11 repelling beads joined by 13 springs into two beads bridged by strands of 1, 4, 4 and 4 springs

Classical beads a to k move in three dimensions. Each of the springs ab, ae, bc, cd, ch, ck, de, df, di, fg, gh, ij, jk has the energy r²/2, and each of the 55 pairs of beads adds 1/r, r being their distance. Springs can cross. Enclose the lowest energy E₀.

Bounds are rounded outwards (lower ones down, upper ones up), the best c down, and energies in other dimensions up. Gaps come from the printed bounds.

For any w > 0, 1/r ≥ m(w) − wr²/2 with m = (3/2)w^(1/3), and equality at w = 1/r³. Giving each pair a weight w leaves Σ m(w) plus a quadratic form in the positions, with the matrix Ω = L − L(w), where L is the springs' graph Laplacian and L(w) that of the weights. So Ω ⪰ 0 proves E₀ ≥ Σ m(w).

Equal weights. The degrees are 2, 2, 4, 4, 2, 2, 2, 2, 2, 2, 2, and det(λ − L) = λ(λ − 2)²(λ² − 4λ + 2)²(λ² − 7λ + 7)(λ² − 7λ + 11). Its lowest nonzero root, 0.5858, must cover the eigenvalue 11w of L(w), so w = 0.05325 (rounded down) and E₀ ≥ 31.03.

Paths. There are 13, 21, 18, 3 pairs at graph distances D = 1, 2, 3, 4. Try w = c/D³. By Cauchy–Schwarz a pair's r² is at most D times the sum of r² along a shortest path, so it loads each spring there by c/D², shared equally among such paths. The loads, divided by c, are
cd: 1 + 6/4 + 6/9 = 3.1667
bc ch ck de df di: 1 + 4/4 + 6/9 + 1/16 = 2.7292
ab ae fg gh ij jk: 1 + 2/4 + 2/9 + 1/16 = 1.7847
Loads up to 1 keep Ω ⪰ 0, so c ≈ 0.3158. The unrounded c gives m ≈ 1.0215, 0.5107, 0.3405, 0.2554 and E₀ ≥ 30.89. Testing Ω directly allows c = 0.4849, for 35.64.

Free weights. E is convex in the Gram matrix of the beads, so its minimum in 10 dimensions is easy to find, and its unrounded distances give the best w, here rounded down.
pairs | D | r | w | m
ab ae fg gh ij jk | 1 | 1.237 | 0.528 | 1.2124
bc ch ck de df di | 1 | 1.494 | 0.299 | 1.0030
cd | 1 | 1.490 | 0.302 | 1.0064
ac ad cg cj dg dj | 2 | 2.392 | 0.073 | 0.6269
bd ce cf ci dh dk | 2 | 2.250 | 0.0878 | 0.6667
be fh ik | 2 | 1.899 | 0.146 | 0.7898
bh bk ef ei fi hk | 2 | 2.564 | 0.0593 | 0.5849
af ah ai ak bg bj eg ej fj gi gk hj | 3 | 3.409 | 0.0252 | 0.4398
bf bi eh ek fk hi | 3 | 3.190 | 0.0307 | 0.4697
ag aj gj | 4 | 3.937 | 0.0163 | 0.3803
Ω has the diagonal 0.665, 0.709, 2.319, 2.319, 0.709, 0.709, 0.665, 0.709, 0.709, 0.665, 0.709, and exact elimination finds only the positive pivots 0.665, 0.374, 1.18, 2.08, 0.04, 0.331, 0.142, 0.008, 0.007, 0.005. So E₀ ≥ 37.175. Weights of 14 digits (0.01 s) give 37.193345, and with the best of 150 descents in 3D,
37.193345 ≤ E₀ ≤ 37.193346.

Relative to the upper bound, the gap is 17% with equal weights, 17% with paths, 4.2% with the best c and under 0.0001% with free weights. The relaxed optimum spans 3 dimensions (numerically), with Σx² = 14.3, 14.3, 6.52 along its principal axes. The best energies found in 1D (52.0852) and in 2D (38.7146) obey the same bound.